Charge transfer with four strictly correlated electrons on 7 sites of a face-centred cubic lattice

A finite lattice model has four electrons, at most one per site. With coordinates in units of 1/√2, the sites are A (1,2,0), B (0,0,1), C (1,1,1), D (2,2,1), E (1,0,2), F (0,1,2), G (2,1,2). The softened Coulomb pair energy 120/√(r² + 1) is rounded to w = 85, 69, 60, 54 at squared distances r² = 1, 2, 3, 4. For 0 ≤ x ≤ 0.8 the mean occupations are ρ = A 0.3, B 1 − x, C 0.7, D 0.1 + x, E 0.7, F 1 − x, G 0.2 + x. A plan is a mixture of configurations (lists of occupied sites) with these means, and V(x) is the least mean repulsion of any plan.

The pair energies are
   B  C  D  E  F  G
A 60 85 85 54 60 60
B    85 54 85 85 60
C       85 85 85 85
D          60 60 85
E             85 85
F                69

Lower bounds. For a potential u on the sites, let c be the least of repulsion minus summed u over the 35 configurations. Averaging over a plan gives V(x) ≥ c + Σ u_i ρ_i(x), a line of slope u_D + u_G − u_B − u_F. Each u below is optimal at the stated x, and a configuration that attains c is in brackets.
1. At x = 0, u = (0, 56, 81, 0, 56, 56, 15) has c = 454 − 193 = 261 (ABCE) and Σuρ = 210.9 − 97x, so V ≥ 471.9 − 97x.
2. At x = 0.8, u = (0, 0, 56, 31, 31, 15, 40) has c = 454 − 127 = 327 (ACEG) and Σuρ = 87 + 56x, so V ≥ 414 + 56x.
3. Lines 1 and 2 cross at x ≈ 0.38, where u = (0, 28, 75, 19, 44, 34, 44) has c = 435 − 147 = 288 (ABCG) and Σuρ = 156 + x, so V ≥ 444 + x.
4. Lines 1 and 3 cross at x ≈ 0.28, where u = (0, 50, 81, 6, 72, 56, 37) has c = 404 − 159 = 245 (ABEG) and Σuρ = 221.1 − 63x, so V ≥ 466.1 − 63x.
5. Lines 2 and 3 cross at x ≈ 0.55, where u = (0, 31, 81, 25, 56, 40, 59) has c = 404 − 146 = 258 (ABEG) and Σuρ = 181.2 + 13x, so V ≥ 439.2 + 13x.
6. Lines 1 and 4 cross at x ≈ 0.17, where u = (0, 56, 81, 0, 72, 56, 31) has c = 454 − 209 = 245 (ABCE) and Σuρ = 225.3 − 81x, so V ≥ 470.3 − 81x.
7. Lines 3 and 4 cross at x ≈ 0.35, where u = (0, 44, 75, 6, 60, 50, 31) has c = 404 − 135 = 269 (ABEG) and Σuρ = 195.3 − 57x, so V ≥ 464.3 − 57x.
8. Lines 2 and 5 cross at x ≈ 0.59, where u = (0, 25, 81, 31, 56, 40, 65) has c = 454 − 202 = 252 (ACEG) and Σuρ = 177 + 31x, so V ≥ 429 + 31x.

Upper bounds. At both ends, and wherever the highest line changes, a plan attains it:
x = 0: 0.4 BCEF + 0.3 ABEF + 0.2 BCFG + 0.1 BCDF costs 0.4·510 + 0.3·429 + 0.2·469 + 0.1·454 = 471.9.
Lines 1 and 6, x = 1.6/16 = 0.1: 0.3 BCFG + 0.2 BCEF + 0.2 BDEF + 0.1 ABCE + 0.1 ABEF + 0.1 ACEF costs 0.3·469 + 0.2·510 + 0.2·429 + 0.1·454 + 0.1·429 + 0.1·454 = 462.2.
Lines 6 and 4, x = 4.2/18 = 7/30: 0.3 BCFG + 7/30 ACEF + 7/30 BDEF + 0.1 BCDE + 1/15 ABEG + 1/15 BCEG costs 0.3·469 + (7/30)·454 + (7/30)·429 + 0.1·454 + (1/15)·404 + (1/15)·485 = 451.4.
Lines 4 and 7, x = 1.8/6 = 0.3: 0.3 BCFG + 0.2 ABEG + 0.2 CDEF + 0.1 ACEF + 0.1 BCDE + 0.1 BDEF costs 0.3·469 + 0.2·404 + 0.2·460 + 0.1·454 + 0.1·454 + 0.1·429 = 447.2.
Lines 7 and 3, x = 20.3/58 = 0.35: 0.35 CDEF + 0.25 ABEG + 0.25 BCFG + 0.1 BCDE + 0.05 ABFG costs 0.35·460 + 0.25·404 + 0.25·469 + 0.1·454 + 0.05·394 = 444.35.
Lines 3 and 5, x = 4.8/12 = 0.4: 0.4 CDEF + 0.3 ABEG + 0.2 BCFG + 0.1 BCDG costs 0.4·460 + 0.3·404 + 0.2·469 + 0.1·454 = 444.4.
Lines 5 and 8, x = 10.2/18 = 17/30: 0.3 BCDG + 7/30 CDEF + 1/6 AEFG + 2/15 ACEG + 2/15 BDEG + 1/30 CEFG costs 0.3·454 + (7/30)·460 + (1/6)·413 + (2/15)·454 + (2/15)·429 + (1/30)·494 = 13397/30.
Lines 8 and 2, x = 15/25 = 0.6: 0.3 BCDG + 0.2 ACEG + 0.2 CDEF + 0.1 AEFG + 0.1 BDEG + 0.1 DEFG costs 0.3·454 + 0.2·454 + 0.2·460 + 0.1·413 + 0.1·429 + 0.1·444 = 447.6.
x = 0.8: 0.3 CDEG + 0.2 ADEG + 0.2 BCDG + 0.1 ACEG + 0.1 CDFG + 0.1 DEFG costs 0.3·485 + 0.2·429 + 0.2·454 + 0.1·454 + 0.1·469 + 0.1·444 = 458.8.
Mixing neighbouring plans attains it in between, so V is exact throughout. Its greatest sag below its end-to-end chord is 21.82, and relative to that the largest gap was 42% with 2 lines, 18% with 3, 8.0% with 4, 5.2% with 5 and 1.6% with 6 or 7.

At a kink two potentials are optimal, so their difference stops a combination of counts n from fluctuating:
x | slope | in every optimal plan
0.1 | −97 → −81 | n(EG) = 1
7/30 | −81 → −63 | n(DG) − n(B) = 0
0.3 | −63 → −57 | n(AD) − n(E) = 0
0.35 | −57 → 1 | 29n(DG) + 16n(AC) = 45
0.4 | 1 → 13 | 3n(G) + 2n(E) − n(B) − 2n(A) = 2
17/30 | 13 → 31 | n(DG) − n(B) = 1
0.6 | 31 → 56 | n(AD) = 1
For any bias b between −57 and 1, V(x) − bx is least at x = 0.35.